Handy–Bessis bounds for the potential 0.25/r⁴ + 1/r³ − 2/r (five dimensions, ℓ = 0)

A particle in five dimensions has H = ½p² + V(r), with V = 0.25/r⁴ + 1/r³ − 2/r and ħ = m = 1. Its angular momentum is ℓ = 0. The continuous spectrum starts at 0. Bound the lowest level of this sector, E₀.

Bounds, including derived ones, are rounded outwards (lower ones down, upper ones up). Widths and widening factors come from the printed numbers.

The reduced radial function u obeys −0.5u″ + Uu = Eu, with U = 0.25r⁻⁴ + r⁻³ + r⁻² − 2r⁻¹, and vanishes at the origin faster than any power. The lowest state has no node, so μₜ = ∫rᵗu dr are the moments of a positive measure. For a test function h, (H − E)h = R with
  R = −0.5h″ + (−2r⁻¹ + r⁻² + r⁻³ + 0.25r⁻⁴ − E)h.
At E = E₀, ∫Ru dr = 0. Taking h = rᵗ for any integer t gives
  −Eμₜ − 2μₜ₋₁ − 0.5(t + 1)(t − 2)μₜ₋₂ + μₜ₋₃ + 0.25μₜ₋₄ = 0
With μ₀ = 1, in terms of E, μ₁, μ₋₁ and μ₋₂,
  μ₋₄ = −32 + 4E − 16Eμ₁ + 24μ₋₁ + 12μ₋₂
  μ₋₅ = 128 − 16E + 64Eμ₁ − 96μ₋₁ + 4Eμ₋₁ − 40μ₋₂
  μ₋₃ = 8 + 4Eμ₁ − 4μ₋₁ − 4μ₋₂
  μ₋₆ = −704 + 96E − 352Eμ₁ + 544μ₋₁ − 16Eμ₋₁ + 224μ₋₂ + 4Eμ₋₂

Their Hankel matrix must be positive, also when weighted by r. Where that fails, some h has R > 0, which the integral above forbids at E₀. At E = −0.4,
  h = r⁵ − 50r⁴ + 950r³ − 8000r² + 29200r − 31800 + 17000r⁻¹ − 4000r⁻² + 400r⁻³
  h″ = 20r³ − 600r² + 5700r − 16000 + 34000r⁻³ − 24000r⁻⁴ + 4800r⁻⁵
  R = 0.4r⁵ − 22r⁴ + 471r³ − 4849r² + 25730.25r − 70182.5 + 91837.5r⁻¹ − 40200r⁻² − 16340r⁻³ + 16250r⁻⁴ − 1750r⁻⁵ − 600r⁻⁶ + 100r⁻⁷
R is positive for r > 0, with minimum 22 at r ≈ 2.36. As h > 0 too, the local energy E + R/h exceeds E, and E₀ > −0.4 (Barta).
At E = −0.25,
  h = r⁴ − 40r³ + 550r² − 2770r + 3400 − 1500r⁻¹ + 300r⁻²
  h″ = 12r² − 240r + 1100 − 3000r⁻³ + 1800r⁻⁴
  R = 0.25r⁴ − 12r³ + 212.5r² − 1711.5r + 6350.25 − 9405r⁻¹ + 3842.5r⁻² + 2107.5r⁻³ − 1250r⁻⁴ − 75r⁻⁵ + 75r⁻⁶
R is positive for r > 0, with minimum 5.1 at r ≈ 6.63. Here h changes sign at r ≈ 0.932 and 8.31. Kept only where h < 0, so that hR < 0, the test function is a trial state of energy below E, so E₀ < −0.25.
The table has the best bounds found as more moments are used, each with an exactly checked h. Diagonalization guides the search for E. The interval's width is relative to the first excitation energy in this sector, E₁ − E₀ ≈ 0.180.

moments | matrix size | E₀ | width | seconds
r⁻³ to r | 3 | ≥ −0.612 | — | 0.02
r⁻⁴ to r² | 4 | ≥ −0.612 | — | 0.01
r⁻⁵ to r³ | 5 | ≥ −0.434 | — | 0.02
r⁻⁶ to r⁴ | 6 | [−0.434, −0.280] | 0.86 | 0.03
r⁻⁷ to r⁵ | 7 | [−0.385, −0.280] | 0.58 | 0.04
r⁻⁸ to r⁶ | 8 | [−0.385, −0.325] | 0.33 | 0.05
r⁻⁹ to r⁷ | 9 | [−0.374, −0.334] | 0.22 | 0.05
r⁻¹¹ to r⁹ | 11 | [−0.366, −0.351] | 0.083 | 0.08
r⁻¹³ to r¹¹ | 13 | [−0.3596, −0.3564] | 0.018 | 0.1
r⁻¹⁵ to r¹³ | 15 | [−0.35790, −0.35741] | 0.0027 | 0.2
r⁻¹⁷ to r¹⁵ | 17 | [−0.357583, −0.357518] | 3.6×10⁻⁴ | 0.2
r⁻²¹ to r¹⁹ | 21 | [−0.357546, −0.357532] | 7.8×10⁻⁵ | 0.5

With moments from r⁻¹³ to r¹¹: leaving out the matrix weighted by r widens the interval to [−0.3606, −0.337], by a factor of 7.4.

Let E* be the lowest level for ℓ = 1. With test functions h,
  R = −0.5h″ + (−2r⁻¹ + 3r⁻² + r⁻³ + 0.25r⁻⁴ − E)h
  −Eμₜ − 2μₜ₋₁ − 0.5(t + 2)(t − 3)μₜ₋₂ + μₜ₋₃ + 0.25μₜ₋₄ = 0
  μ₋₄ = −32 + 4E − 16Eμ₁ + 56μ₋₁ + 4μ₋₂
  μ₋₅ = 64 − 16E + 32Eμ₁ − 128μ₋₁ + 4Eμ₋₁ + 24μ₋₂
  μ₋₃ = 8 + 4Eμ₁ − 12μ₋₁ − 4μ₋₂
At E = −0.25,
  h = r³ − 20r² + 130r − 160 + 100r⁻¹
  h″ = 6r − 40 + 200r⁻³
  R = 0.25r³ − 7r² + 72.5r − 339 + 715.25r⁻¹ − 555r⁻² + 72.5r⁻³ + 60r⁻⁴ + 25r⁻⁵
R is positive for r > 0, with minimum 0.52 at r ≈ 3.99. Also h > 0, so E* > −0.25.
At E = −0.13,
  h = r⁴ − 70r³ + 1700r² − 15400r + 35500 − 27000r⁻¹ + 10000r⁻²
  h″ = 12r² − 420r + 3400 − 54000r⁻³ + 60000r⁻⁴
  R = 0.13r⁴ − 11.1r³ + 358r² − 5401r + 38745.25 − 119027.5r⁻¹ + 146825r⁻² − 42350r⁻³ − 18125r⁻⁴ + 3250r⁻⁵ + 2500r⁻⁶
R is positive for r > 0, with minimum 28 at r ≈ 2.32. Here h changes sign at r ≈ 1.99 and 15.2, so E* < −0.13.
Moments from r⁻²¹ to r¹⁹ put E* in [−0.2050649, −0.205050], and E* − E₀ in [0.1524671, 0.1524960].